CH₃ torsion in acetyl nitrate: the A–E splitting

The CH₃ group of acetyl nitrate (SMILES CC(=O)O[N+](=O)[O-]), with the dihedrals O–N–O–C near 90° and O–C–O–N near 0°, turns about its C–C bond. In cm⁻¹, on 2π-periodic functions,

H = −5.38 d²/dφ² + V, V = 64(1 − cos 3φ)/2 − 12(1 − cos 6φ)/2.

V was fitted to MP2/def2-TZVP energies along a relaxed scan, and F = 5.38 comes from the reduced moment of inertia; the rounded numbers define H.

H mixes the waves exp(imφ) only within a class of m modulo 3. Let E_A and E_E be the lowest levels for m ≡ 0 and m ≡ 1, and bound δ = E_E − E_A. All claims are about this model, not about experiment.

Bounds, including derived ones, are rounded outwards (lower ones down, upper ones up). Widths, ratios and the difference of two Ritz values come from the printed numbers.

With c = cos 3φ, V = 20 − 32c + 12c² ≥ 0. The positive function exp(bc) has local energy Hψ/ψ = V + 48.42(bc − b²(1 − c²)). At b = 0.32 that is 15.04179 − 16.5056c + 16.95821c², least at c = 0.487, so by Barta's inequality both levels are at least 11.02.

In plane waves the diagonal is 5.38m² + 26, and m is coupled to m ± 3 by −16 and to m ± 6 by 3. For E_E keep the 3 waves m = −2, 1, 4, whose diagonal entries are 47.52, 31.38, 112.08. The lowest eigenvector of this block is about (0.486, 0.864, 0.134), and gives E_E ≤ 19.898.

Since V ≥ 0 and E_E ≤ 19.9, on the omitted waves H − E_E is at least the diagonal matrix 5.38m² − 19.9, which is 114.6 at m = −5, 243.72 at m = 7, 324.42 at m = −8 and 518.1 at m = 10, and larger beyond. Eliminating them (a Schur complement) therefore takes at most Σₘ H_am H_mb/(5.38m² − 19.9) from the block, as a matrix in a and b. The corners lose 16²/114.6 + 3²/324.42 = 2.2616 at m = −2 and 16²/243.72 + 3²/518.1 = 1.0678 at m = 4; the off-diagonal entries beside them lose −0.419 and −0.197, and the diagonal loses 0.115 at m = 1. With 19.640 subtracted from its diagonal, the lowered block has the positive pivots 25.62, 2.148, 0.056. So E_E ≥ 19.640.

Keeping more waves of least |m| in each class gives:

waves | E_A | E_E | δ | width/final δ | time
1 | [3, 26] | ≤ 31.4 | no bound | – | 2 ms
3 | [17.4417, 17.4609] | [19.640, 19.898] | [2.17, 2.46] | 0.13 | 8 ms
5 | [17.4445, 17.4467] | [19.6941, 19.6970] | [2.2474, 2.2525] | 0.0023 | 20 ms
7 | [17.444666, 17.444672] | [19.694305, 19.694345] | [2.249633, 2.249679] | 2.0×10⁻⁵ | 30 ms

With 1 wave the omitted floor, 21.52 at |m| = 2, is not above the rounded upper bound 31.4, so E_E has no Schur bound. Barta's bound misses E_A by 6.4, or 2.8 times δ, and the Schur bound overtakes it with 3 waves. The two levels' brackets separate with 3 waves. The difference of two Ritz values is no bound: with 1 wave it is 5.4. For acetyl nitrate the splitting is 67.442 to 67.444 GHz, 0.418 of the free rotor's value 5.38 cm⁻¹.

Changing one thing at a time:

change | waves | E_A | δ | lower end/2.249633
CD₃ (F = 2.78) | 9 | [13.239, 13.240] | [0.4051, 0.4052] | 0.180
CT₃ (F = 1.91) | 9 | [10.978, 10.979] | [0.1151, 0.1152] | 0.0512
cos 6φ term dropped | 7 | [22.898, 22.899] | [2.11132, 2.11133] | 0.939
coefficient 64 lowered to 54 | 7 | [14.684, 14.685] | [2.721, 2.722] | 1.21
coefficient 64 raised to 74 | 7 | [19.974, 19.975] | [1.854, 1.855] | 0.824

Without the term in cos 6φ H is Mathieu's operator with q = 64/48.42 ≈ 1.32177. The deep-well formula 290.52·√(2/π)·q^(3/4)·exp(−4√q) gives 2.876, which is 1.36 times the certified 2.11132.

Gaps and ratios use the printed bounds unless stated. Intermediate decimals and uncertified values are each rounded from full precision. The final splitting is the row with 7 waves.